Weighted clusters for the SU(3) Heisenberg model on the Union Jack lattice, J = (1, 0.2)

SU(3) spins, each with three colours, sit on the infinite Union Jack lattice (the dual of the tiling 4.8²). Its 2D cell has two sites (A, B), and A(1,0) is A shifted by (1,0) cells. Each cell's six bonds form two symmetry classes:
class 1, J₁ = 1: A–A(1,0), A–A(0,1) (making a connected net)
class 2, J₂ = 0.2: A–B, A–B(1,0), A–B(0,−1), A–B(1,−1) (making a connected net)
H = Σ J Pᵢⱼ counts each bond once. Pᵢⱼ swaps two sites' colours. Bound the ground-state energy per site, e.

Bounds are rounded outwards (lower ones down, upper ones up), and a tiny safety margin can shift even round values. Unless stated otherwise, gaps and percentages come from the printed numbers.

Let p₁, p₂ be the means of ⟨P⟩ over each class. Then e = p₁ + 0.4 p₂. The contents of Young diagrams with at most three rows show 4p₁ ≥ −2 on a four-arm star (A, A(1,0), A(−1,0), A(0,1), A(0,−1)) and 4p₁ + 4p₂ ≥ −2 on an eight-arm star. Multiplying by 0.15 and 0.1 and summing gives e ≥ −0.5000.

Any state bounds e from above. These repeat a unit along the given cell vectors, perhaps with commuting or disjoint gates on top, so that interval arithmetic can evaluate them on the infinite lattice.
optimized unit | repeated by | e ≤
four unentangled spins | (1,1) (1,−1) | 10⁻⁶
one 10-site and two 1-site clusters | (2,0) (1,−3) | −0.1544
one 10-site and two 1-site clusters joined by three 3-site gates | (2,0) (1,−3) | −0.2028

For Anderson's cluster bound, spread one cell's total couplings, 2 for p₁ and 0.8 for p₂, over the matching terms in a cluster, to make an operator W. Averaged over its symmetry copies, ⟨W⟩ = 2e in the ground state, so e ≥ λ/2 for its lowest eigenvalue λ. The weights can be tuned, and other terms added with weights that cancel over equivalent places, since neither changes that average. These are five of 38 clusters tried with tuned weights, each the best trade-off of bound and simplicity in its size range, except IV, picked as a weaker contrast:
I, B with its four neighbours: B, A, A(−1,0), A(0,1), A(−1,1)
II, A with six of its eight neighbours: A, A(−1,0), B, B(0,−1), A(0,1), A(0,−1), A(1,0)
III, A with its eight neighbours: A, B, B(1,0), B(0,−1), B(1,−1), A(1,0), A(−1,0), A(0,1), A(0,−1)
IV, B with its four neighbours and four further sites: B, A, A(−1,0), A(0,1), A(−1,1), B(1,0), B(−1,0), B(0,1), B(0,−1)
V, A with its eight neighbours and two further sites: A, A(−1,0), B, B(0,−1), A(0,1), A(0,−1), A(1,0), B(1,0), B(1,−1), A(−1,1), A(−1,−1)

The table has certified lower bounds on e, with the number of free weights in brackets. The gap is from a row's best bound to the best trial state's energy, relative to 0.6695, that state's depth below the infinite-temperature energy 7/15.
cluster | sites | bonds by class | equal weights | tuned weights | added pair terms | added three-site terms | gap | seconds
I | 5 | 4+4 | −0.7001 | none free | none free | none free | 74% | <0.1
II | 7 | 4+6 | −0.5765 | −0.4758 (4) | −0.4721 (7) | −0.4647 (16) | 39% | 0.6
III | 9 | 4+12 | −0.5298 | −0.4353 (1) | none free | −0.4308 (2) | 34% | 0.8
IV | 9 | 4+12 | −0.6185 | −0.6179 (1) | none free | −0.6052 (2) | 60% | 0.6
V | 11 | 8+14 | −0.5270 | −0.4169 (10) | −0.4024 (22) | not run | 30% | 24
On V, tuned weights close 34% of the gap from −0.5270 and added pair terms 4.5%. The 7 sites of II beat the 9 of IV by 0.1405.

Number the sites of V from 1 to 11. Each row's terms share its weight evenly.
for | terms | equal weight | mean in a ground state of that W | tuned weight
p₁ | 1–2 | 0.25 | −0.360 | 0.492
p₁ | 1–5, 1–6 | 0.5 | −0.248 | 0.8101
p₁ | 1–7 | 0.25 | −0.912 | 0.3407
p₁ | 2–10, 2–11 | 0.5 | −0.367 | 0.198
p₁ | 5–10, 6–11 | 0.5 | −0.652 | 0.1592
p₂ | 1–3, 1–4 | 4/35 | 0.320 | 0.3086
p₂ | 1–8, 1–9 | 4/35 | 0.234 | 0.3165
p₂ | 2–3, 2–4 | 4/35 | −0.047 | 0.0556
p₂ | 3–5, 4–6 | 4/35 | −0.590 | 0.0397
p₂ | 3–10, 4–11 | 4/35 | −0.855 | 0.0129
p₂ | 5–8, 6–9 | 4/35 | −0.070 | 0.0316
p₂ | 7–8, 7–9 | 4/35 | 0.110 | 0.0351
Equal weights let p₁ be −0.912 on 1–7 but −0.248 on the equivalent 1–5. Tuning gives these two terms the weights 0.34 and 0.41, and both means become −0.418 in a mixture of the tuned W's lowest states. For the Young diagrams [6,3,2], [5,3,3], [5,4,2], [4,4,3], [7,2,2], W's lowest levels are −0.8338, −0.8337, −0.8337, −0.8279, −0.8096, and no other sector goes below the least of them. With these rounded weights, interval Cholesky factorization proves W ≥ −0.8338, so e ≥ −0.4169.

That optimum still tells apart operators that the lattice makes equivalent. Added terms equalize the sets (a), (b) and (c) in turn, each the best of up to four tried, using nine of the twelve further free weights.
set | added terms | mean just before its turn | weight
(a) | P on 1–10, 1–11 | 0.711 | 0.0897
(a) | P on 2–5, 2–6 | 0.482 | −0.0186
(a) | P on 5–7, 6–7 | 0.328 | −0.0711
(b) | P on 2–8, 2–9 | 0.437 | −0.0047
(b) | P on 3–6, 4–5 | 0.460 | 0.0029
(b) | P on 3–7, 4–7 | 0.563 | 0.0188
(b) | P on 3–11, 4–10 | 0.357 | −0.0055
(b) | P on 5–9, 6–8 | 0.503 | 0.0181
(b) | P on 8–10, 9–11 | 0.216 | −0.0296
(c) | P on 2–7 | 0.029 | 0.0098
(c) | P on 5–6 | −0.021 | 0.0016
(c) | P on 10–11 | −0.278 | −0.0114
The twelve earlier weights are now 0.471, 0.8071, 0.3719, 0.2098, 0.1402, 0.2995, 0.2794, 0.0866, 0.0389, 0.0368, 0.0346, 0.0242. With this rounding, W ≥ −0.8057, so e ≥ −0.4029, a gain of 0.014. With unrounded weights, the three steps bring 75%, 17% and 8% of the gain. The table's −0.4024 comes from a separate certificate, with all 22 free weights tuned to seven decimals.

The best lower bound is the table's entry for V with added pair terms, whose certificate isn't printed. So −0.4024 ≤ e ≤ −0.2028, which is 0.2028 to 0.4024 below the unentangled state's 0. Diagonalizing 10 sites with periods (2,−1) (1,2) gives an uncertified −0.1686, which the upper bound rules out for the infinite lattice.
uncertified mean | optimum of cluster V | best trial state | difference × coefficient in e
p₁ | −0.4075 | −0.1471 | 0.2604
p₂ | 0.0128 | −0.1395 | −0.0609
The last column adds up to 0.1995, which differs from cluster V's gap of 0.1996 owing to rounding.

Retuning cluster III, without added terms, at other values of J₂ gives these bounds, beside its uncertified means:
J₂ | e ≥ | p₁ | p₂
−0.4 | −0.8984 | −0.48 | 0.53
−0.2 | −0.6919 | −0.49 | 0.50
0 | −0.5001 | −0.50 | 0.35
0.4 | −0.4593 | −0.32 | −0.17
0.6 | −0.5553 | −0.22 | −0.28
1 | −0.7991 | −0.15 | −0.32
Used as a trial state at another J₂, the original ground state has energy e + (2p₂)(J₂ − 0.2), which can't be below that row's bound. Since e ≤ −0.2028, J₂ = 1 gives p₂ ≥ (−0.7991 + 0.2028)/1.6 ≥ −0.373 and J₂ = −0.4 gives p₂ ≤ (−0.8984 + 0.2028)/(−1.2) ≤ 0.580.